Quantum Max Cut on a triangle-free graph with 9 vertices and 12 edges

On 9 qubits, hᵢⱼ = (1 − SWAPᵢⱼ)/2 projects on a singlet. Bound the top eigenvalue λ of Σ hᵢⱼ over the 12 edges 1–2, 1–7, 2–3, 2–9, 3–4, 3–8, 4–5, 5–6, 6–7, 6–9, 7–8, 8–9.

Bounds are rounded outwards (lower ones down, upper ones up). Percentages come from the printed bounds, and the share of λ that the matching achieves is rounded down.

Any state's score bounds λ from below. A maximum cut, {1,3,5,7,9} | {2,4,6,8}, misses 1–7, and scores 11/2 as a product state. Singlets on the matching 2–9, 3–8, 4–5, 6–7 leave 1/4 on the other edges, and score 4 + 8/4 = 6.

From above, a star of d edges has Σh ≤ (d+1)/2, so the positive parts of 2⟨h⟩ − 1 form a fractional matching. Its dual, yᵢ + yⱼ ≥ 1 with y = 1/2 on every vertex, gives λ ≤ (12 + 4.5)/2 = 8.25.

Squares of Hermitian operators are nonnegative, and expand by h² = h and {hᵢⱼ, hᵢₖ} = (hᵢⱼ + hᵢₖ − hⱼₖ)/2. Images are under (2 7)(3 6)(4 5)(8 9).
  (3 − 2(h₁₂ + h₁₇))² = 9 − 6(h₁₂ + h₁₇) − 2h₂₇, weight 1
  (2 − (h₁₂ + h₂₃ + h₂₉))² = 4 − 2(h₁₂ + h₂₃ + h₂₉) − 0.5(h₁₃ + h₁₉ + h₃₉), weight 3, 2 images
  (2 − (h₂₃ + h₃₄ + h₃₈))² = 4 − 2(h₂₃ + h₃₄ + h₃₈) − 0.5(h₂₄ + h₂₈ + h₄₈), weight 3, 2 images
  (3 − 2(h₃₄ + h₄₅))² = 9 − 6(h₃₄ + h₄₅) − 2h₃₅, weight 1, 2 images
  (2 − (h₂₉ + h₆₉ + h₈₉))² = 4 − 2(h₂₉ + h₆₉ + h₈₉) − 0.5(h₂₆ + h₂₈ + h₆₈), weight 3, 2 images
The weighted sum is ≥ 0, with constant 9 + 2×3×4 + 2×3×4 + 2×9 + 2×3×4 = 99. Dropping non-edges, each coefficient of −h should reach 12:
  1–2, 1–7: 6 + 3×2 = 12
  2–3, 6–7: 2×3×2 = 12
  2–9, 7–8: 2×3×2 = 12
  3–4, 5–6: 3×2 + 6 = 12
  3–8, 6–9: 2×3×2 = 12
  4–5: 2×6 = 12
  8–9: 2×3×2 = 12
So λ ≤ 99/12 = 8.25.

Diagonalization certifies 7.39910 ≤ λ ≤ 7.39911. Measured from the lower end, the stars are 12% off and these squares 12%. At level k of a hierarchy, a semidefinite program finds the best sum of squares of degree-k polynomials in Paulis or swaps:
  Pauli level 1 (20 moments): λ ≤ 10.9448, 48% off
  swap level 1 (218 moments): λ ≤ 7.6427, 3.3% off
  Pauli level 2 (218 moments): λ ≤ 7.5002, 1.4% off
  swap level 1 plus products of two edges (587 moments, 0.4 s): λ ≤ 7.39912, <0.001% off

Uncertified ⟨h⟩ at swap level 1 (in brackets, the top eigenstate), for one edge of each symmetry class: 0.59 (0.47) on 1–2, 0.64 (0.69) on 2–3, 0.62 (0.66) on 2–9, 0.64 (0.58) on 3–4, 0.61 (0.58) on 3–8, 0.77 (0.82) on 4–5, 0.66 (0.63) on 8–9. The relaxation puts 12.190 on the 36 pairs within {1…9}, where a total spin ≥ 1/2 allows (9 − 1)(9 + 3)/8 = 12. That constraint alone gives 7.5874, closing 23% of the gap.

Total spin 9/2 scores 0. For each lower total spin S, the top eigenvalue, and its bound from swap level 1 with ⟨hS²⟩ = S(S+1)⟨h⟩ imposed:
  S = 7/2, irrep [8,1], dimension 9 − 1 = 8: x/2 ≈ 2.762, where x⁴ − 13x³ + 59x² − 111x + 73 = 0; bound 2.762
  S = 5/2, irrep [7,2], dimension 36 − 9 = 27: 4.951; bound 5.083
  S = 3/2, irrep [6,3], dimension 84 − 36 = 48: 6.485; bound 6.692
  S = 1/2, irrep [5,4], dimension 126 − 84 = 42: 7.399; bound 7.582
Only S = 1/2 has a bound reaching λ.

By the printed squares alone, the matching achieves 6/8.25 ≥ 72.7% of λ. With an integral matching the star formula would read (12 + 4)/2 = 8, which the squares miss but diagonalization confirms.